Density-matrix bounds for isocyanogen (CNCN) as the C1–N2 bond stretches, (8e, 8o)

The model geometry is linear, with these bond lengths in Å: C1–N1 1.16; C1–N2 1.31; C2–N2 1.19. From there C1–N2 is set to r = 1.1, 1.31, 1.6, 1.9 and 2.2 Å, the pieces moving rigidly. At each point H is the Coulomb Hamiltonian of 8 electrons in the 8 natural orbitals of a ¹A₁ CASSCF/cc-pVDZ solution, with 9 inner orbitals (7 a₁, 1 b₁, 1 b₂) kept full. This finite model is defined by its integrals in double precision, and its lower bounds say nothing about the continuum.

Orbitals at 1.31 Å (C2v labels; main atomic weights):
1 (a₁): σ(C1–N2); N2 2p 41%, C1 2p 22%, C1 2s 19%
2 (a₁): σ(C1–N1); N1 2p 57%, C1 2s 20%
3 (b₁), 4 (b₂): π(C1–N1); N1 2p 53%, C1 2p 45%
5 (b₁), 6 (b₂): π*(C1–N1); C1 2p 48%, N1 2p 46%
7 (a₁): σ*(C1–N1, C1–N2); C1 2s 54%, N1 2p 19%
8 (a₁): σ*(C1–N1, C1–N2); C1 2p 46%, N2 2s 17%, N2 2p 14%

E(r) is H's lowest singlet eigenvalue, in millihartree (mEh) from −184.571 hartree. The correlation energy will mean its depth below the restricted Hartree–Fock solution of H that is reached from Φ, the closed-shell determinant of these orbitals with most weight in that state. How do the lower bounds hold up along this path, and do MP2 or coupled cluster fall below them?

Energy bounds are rounded outwards (lower ones down, upper ones up), and MP2, CCSD and CCSD(T) energies towards E. The bounds' gaps, and the percentages that follow, come from the printed numbers.

⟨H⟩ is linear in the one- and two-electron density matrices (the moments), so its minimum under conditions that every state obeys is a lower bound, here certified in interval arithmetic. The minimizing moments are called the optimum. With annihilators a, occupations n = a†a and their total N, ⟨B†B⟩ ≥ 0 for any linear combination B of monomials aa (D), a†a† (Q) or a†a (G). For aaa (T1) or a†aa (T2), the three-electron terms cancel in ⟨B†B + BB†⟩ ≥ 0. The moments are spin-invariant, and obey the sum rules ⟨X(N − 8)⟩ = ⟨XS_z⟩ = 0 for X = 1 or a†a.

Full CI gives the trial state Ψ (¹A₁), which is numerically exact, so the gaps below are the lower bounds' own slack.
r | natural occupations | weight of Φ | correlation energy | E ≤
1.1 Å | 1.99 1.98 1.94 1.94 0.06 0.06 0.02 0.00 | 0.93 | 130 | −52.112
1.31 Å | 1.99 1.98 1.94 1.94 0.06 0.06 0.02 0.01 | 0.93 | 142 | −142.326
1.6 Å | 1.98 1.97 1.93 1.93 0.06 0.06 0.04 0.02 | 0.91 | 160 | −102.723
1.9 Å | 1.97 1.93 1.93 1.91 0.10 0.07 0.07 0.02 | 0.88 | 180 | −29.099
2.2 Å | 1.97 1.93 1.93 1.79 0.23 0.07 0.07 0.02 | 0.82 | 207 | 26.599

Lower bounds, with each gap as a share of the correlation energy:
r | DQ | DQG | DQG+T1 | DQG+T1+T2
1.1 Å | −644 (455%) | −61.91 (7.5%) | −56.71 (3.5%) | −52.895 (0.60%)
1.31 Å | −801 (464%) | −154.26 (8.4%) | −147.41 (3.6%) | −143.198 (0.61%)
1.6 Å | −873 (481%) | −116.71 (8.7%) | −108.82 (3.8%) | −103.785 (0.66%)
1.9 Å | −901 (484%) | −46.00 (9.4%) | −36.54 (4.1%) | −30.405 (0.73%)
2.2 Å | −931 (463%) | 5.2 (10%) | 17.43 (4.4%) | 25.066 (0.74%)
mean seconds | 0.09 | 0.2 | 0.4 | 2.4

Next is the DQG optimum, uncertified. An eigenvalue is the least value of a condition's mean square over B with coefficients of norm 1 (– if above −10⁻⁵).
r | DQG gap | largest difference from Ψ's occupations | T1 eigenvalue | T2 eigenvalue | gap closed by T1
1.1 Å | 9.798 | 0.0065 | −0.0032 | −0.0041 | 53%
1.31 Å | 11.934 | 0.0074 | −0.0051 | −0.0068 | 57%
1.6 Å | 13.987 | 0.0091 | −0.0076 | −0.010 | 56%
1.9 Å | 16.901 | 0.023 | −0.012 | −0.013 | 56%
2.2 Å | 21.399 | 0.058 | −0.017 | −0.018 | 57%

At 1.31 Å, Ψ has the leading weights |22220000⟩ 0.926, |22111100⟩ 0.018, |22022000⟩ 0.015 (digits are occupations of that point's natural orbitals, in order). The DQG optimum violates T1, for example on orbitals 3 [π(C1–N1)], 5 [π*(C1–N1)] and 7 [σ*(C1–N1, C1–N2)]. Take B₁ = a₇↓a₇↑a₅↑ and B₂ = a₅↑a₃↓a₃↑ (braces are anticommutators).
rounded mean of | Ψ | DQG
{B₁†, B₁} = n₅↑n₇↑n₇↓ + (1−n₅↑)(1−n₇↑)(1−n₇↓) = 1 − n₅↑ − n₇↑ − n₇↓ + n₅↑n₇↑ + n₅↑n₇↓ + n₇↑n₇↓ | 0.9535 | 0.9532
{B₂†, B₂} = n₃↑n₃↓n₅↑ + (1−n₃↑)(1−n₃↓)(1−n₅↑) | 0.0011 | −0.0003
{B₁†, B₂} = [n₅↑ + (1−n₅↑)]a†₇↑a†₇↓a₃↓a₃↑ = a†₇↑a†₇↓a₃↓a₃↑ | −0.0191 | −0.0312
The last column's −0.0003 for B₂ is already impossible, and the cross term makes it worse. For B = B₁ + 18B₂, ⟨B†B + BB†⟩ = 0.9532 − 324×0.0003 − 36×0.0312 = −0.2672, against 0.6223 in Ψ. Alone, this 2×2 block gives E ≥ −154.24, closing 0.2% of the gap.

That optimum also violates T2, for example on orbitals 1 [σ(C1–N2)], 3 [π(C1–N1)] and 7, 8 [σ*(C1–N1, C1–N2)]. Take B₁ = a†₃↓a₇↑a₁↑ and B₂ = a†₃↓a₈↑a₁↑.
rounded mean of | Ψ | DQG
{B₁†, B₁} = n₁↑(1−n₃↓)n₇↑ + (1−n₁↑)n₃↓(1−n₇↑) = n₃↓ − n₁↑n₃↓ + n₁↑n₇↑ − n₃↓n₇↑ | 0.0065 | 0.0062
{B₂†, B₂} = n₁↑(1−n₃↓)n₈↑ + (1−n₁↑)n₃↓(1−n₈↑) | 0.0027 | 0.0000
{B₁†, B₂} = [n₁↑(1−n₃↓) − (1−n₁↑)n₃↓]a†₇↑a₈↑ = (n₁↑ − n₃↓)a†₇↑a₈↑ | −0.0031 | −0.0028
In the last column B₂ has a mean square of about zero, which by Cauchy–Schwarz leaves no room for such a cross term. For B = B₁ + 2B₂, ⟨B†B + BB†⟩ = 0.0062 + 4×0.0000 − 4×0.0028 = −0.0050, against 0.0049 in Ψ. Alone, this 2×2 block gives E ≥ −154.24, closing 0.2% of the gap.

At 2.2 Å, where the DQG gap is largest in mEh, Ψ has the leading weights |22220000⟩ 0.819, |22202000⟩ 0.094, |21120110⟩ 0.016. The DQG optimum violates T2, for example on orbitals 3 [π(C1–N1)] and 6, 7 [π*(C1–N1)]. Take B₁ = a†₆↓a₇↑a₃↓ and B₂ = a†₆↑a₇↑a₃↑.
rounded mean of | Ψ | DQG
{B₁†, B₁} = n₃↓(1−n₆↓)n₇↑ + (1−n₃↓)n₆↓(1−n₇↑) = n₆↓ − n₃↓n₆↓ + n₃↓n₇↑ − n₆↓n₇↑ | 0.011 | 0.003
{B₂†, B₂} = n₃↑(1−n₆↑)n₇↑ + (1−n₃↑)n₆↑(1−n₇↑) | 0.006 | −0.001
{B₁†, B₂} = −[n₇↑ + (1−n₇↑)]a†₃↓a†₆↑a₆↓a₃↑ = −a†₃↓a†₆↑a₆↓a₃↑ | −0.003 | −0.006
The last column's −0.001 for B₂ is already impossible, and the cross term makes it worse. For B = B₁ + B₂, ⟨B†B + BB†⟩ = 0.003 − 0.001 − 2×0.006 = −0.010, against 0.011 in Ψ. Alone, this 2×2 block gives E ≥ 5.4, closing 0.9% of the gap.

That optimum also violates T1, for example on orbitals 4 [σ(C1–N2)] and 5 [σ*(C1–N2)]. For B = a₅↓a₅↑a₄↑, {B†, B} = n₄↑n₅↑n₅↓ + (1−n₄↑)(1−n₅↑)(1−n₅↓) = 1 − n₄↑ − n₅↑ − n₅↓ + n₄↑n₅↑ + n₄↑n₅↓ + n₅↑n₅↓ has the mean 0.002 in Ψ, but −0.004 in that optimum. Alone, this inequality gains next to nothing.

MP2, CCSD (iterated from the CISD amplitudes) and CCSD(T) are floating-point values for the same H, on the restricted Hartree–Fock solution that Φ relaxes to.
r | HOMO–LUMO gap (hartree) | MP2 | CCSD | CCSD(T)
1.1 Å | 0.81 | −46.8 | −50.58 | −50.73
1.31 Å | 0.83 | −134.1 | −140.64 | −140.85
1.6 Å | 0.78 | −90.1 | −100.7 | −101.06
1.9 Å | 0.58 | −9.1 | −26.4 | −27.32
2.2 Å | 0.46 | 58.4 | 30.7 | 28.24
All the values shown lie above the upper bounds, and so above E.

One point's lower bound and another's upper bound enclose E(2.2 Å) − E(1.31 Å), which the trial energies put at 168.925.
conditions | at least | at most | width over that
DQG | 5.2 − (−142.326) = 147.526 | 26.599 − (−154.26) = 180.859 | 20%
DQG+T1 | 17.43 − (−142.326) = 159.756 | 26.599 − (−147.41) = 174.009 | 8.4%
DQG+T1+T2 | 25.066 − (−142.326) = 167.392 | 26.599 − (−143.198) = 169.797 | 1.4%
DQG proves that 1.31 Å is the lowest of these points in this orbital space, whereas DQ cannot rule out 1.1 Å, 1.6 Å, 1.9 Å or 2.2 Å.